Zero-point energy of H₂Br⁺ with the exact kinetic energy

In H₂Br⁺, let ρ₁ and ρ₂ be the vectors from the central Br to the two H atoms, in units of 1.45 Å, and θ the angle between them. Put uᵢ = 1/|ρᵢ|, zᵢ = 1 − uᵢ and d = cos θ + 0.045. With the commonest isotopes and the centre of mass removed, in cm⁻¹,

H = −7.956(∇₁² + ∇₂²) − (0.3187∇₁ + 0.3187∇₂)² + V₁ + V₂ + 7.956(u₁² + u₂²)(1110d² + 60d³) + W,
Vᵢ = 185000zᵢ² − 85000zᵢ³ + 100000zᵢ⁶,
W = 1400z₁z₂ − 2400(z₁u₁d + z₂u₂d).

The potential was fitted to B3LYP/def2-TZVPP gradients near equilibrium, except for the sixth powers, which were added to keep each Vᵢ above most of its quadratic term. The rounded numbers define H. Bound the lowest of its levels E₀ ≤ E₁ ≤ … with zero angular momentum and no exchange symmetry imposed. All claims are about this model, not about experiment.

Bounds, including any figure marked "at least", are rounded outwards (lower ones down, upper ones up), and the coefficients of inequalities in the safe direction. Gaps and percentages come from the printed bounds.

Three steps lead to a solvable operator below H. The term with the sum of gradients is the central Br atom's kinetic energy, which is nonnegative and is dropped. By Sturm's theorem Vᵢ ≥ 146000zᵢ². And completing squares, 1400z₁z₂ ≥ −700(z₁² + z₂²) and −2400zᵢuᵢd ≥ −2420zᵢ² − 75·7.956uᵢ²d².

At zero angular momentum ψ depends only on the lengths ρᵢ and on c = cos θ, and on ρ₁ρ₂ψ each −∇ᵢ² acts as −∂²/∂ρᵢ² + uᵢ²L², with L² = −∂_c(1 − c²)∂_c. What is left therefore separates, since both bonds see the same angular operator L² + 1035d² + 60d³. Its lowest levels λ are at least 31.37, 94.6 and 156.75, as found in Legendre polynomials with the potential among high degrees replaced by its minimum.

Each bond is then a Kratzer problem k(−∂²/∂ρ² + λu²) + Dz², with levels D(1 − g/n²) for g = D/k and n = v + ½ + √(g + λ + ¼), v = 0, 1, …. For Br–H, k = 7.956 and D = 146000 − 700 − 2420 = 142880, so g ≈ 17958.8 and the lowest has n − √g ≈ 0.617924 and an energy of at least 1308.58. Adding the two bonds' energies at the same λ, for quanta (v₁, v₂, angular), gives E₀ ≥ 2617.16 from (0, 0, 0), E₁ ≥ 3605.16 from (0, 0, 1), E₂ ≥ 4569.56 from (0, 0, 2) and E₃ ≥ 4697.1 from (0, 1, 0) (100 ms).

That bound on E₀ is 323 under the best upper bound below, or 11% of E₀. In the best trial state below (uncertified), the central atom's kinetic energy accounts for 18 of it, the lowered stretching curves for 250 and the cross terms for 38; the other 17 is gained by relaxing the state.

Now take ρ₁^152.6 exp(−152ρ₁) ρ₂^152.6 exp(−152ρ₂) (1 − cos θ)^17(1 + cos θ)^16 times a polynomial in ρ₁, ρ₂ and cos θ. All integrals are rational multiples of its norm (4.4 s). The Ritz energy ε is an upper bound, and with E₁ ≥ 3605.16 and the variance σ², Temple's lower bound is ε − σ²/(3605.16 − ε), provided that the denominator is positive.

degree | functions | ε | σ² | Temple's bound | gap/E₀
0 | 1 | 2947 | 10760 | 2930 | 0.58%
2 | 10 | 2941.1 | 3869 | 2935.2 | 0.20%
4 | 35 | 2940.44 | 98.77 | 2940.28 | 0.0054%
6 | 84 | 2940.417 | 11.13 | 2940.399 | 0.00061%
8 | 165 | 2940.4150 | 1.592 | 2940.4125 | 8.5×10⁻⁵%
10 | 286 | 2940.41480 | 0.2804 | 2940.41437 | 1.5×10⁻⁵%

So 2940.41437 ≤ E₀ ≤ 2940.41480 for H₂Br⁺. The harmonic frequencies of this H are 2445.6, 2437.9 and 1065.8, and half their sum, 2974.65, is too high by at least 34. The best state has ⟨zᵢ⟩ = 0.0102 and ⟨d⟩ = −0.00070, uncertified.

Gaps and ratios use the printed bounds unless stated. Intermediate decimals and uncertified values are each rounded from full precision, but the half sum and the gain from relaxing use the printed ones. The final lower bound is the row of degree 10.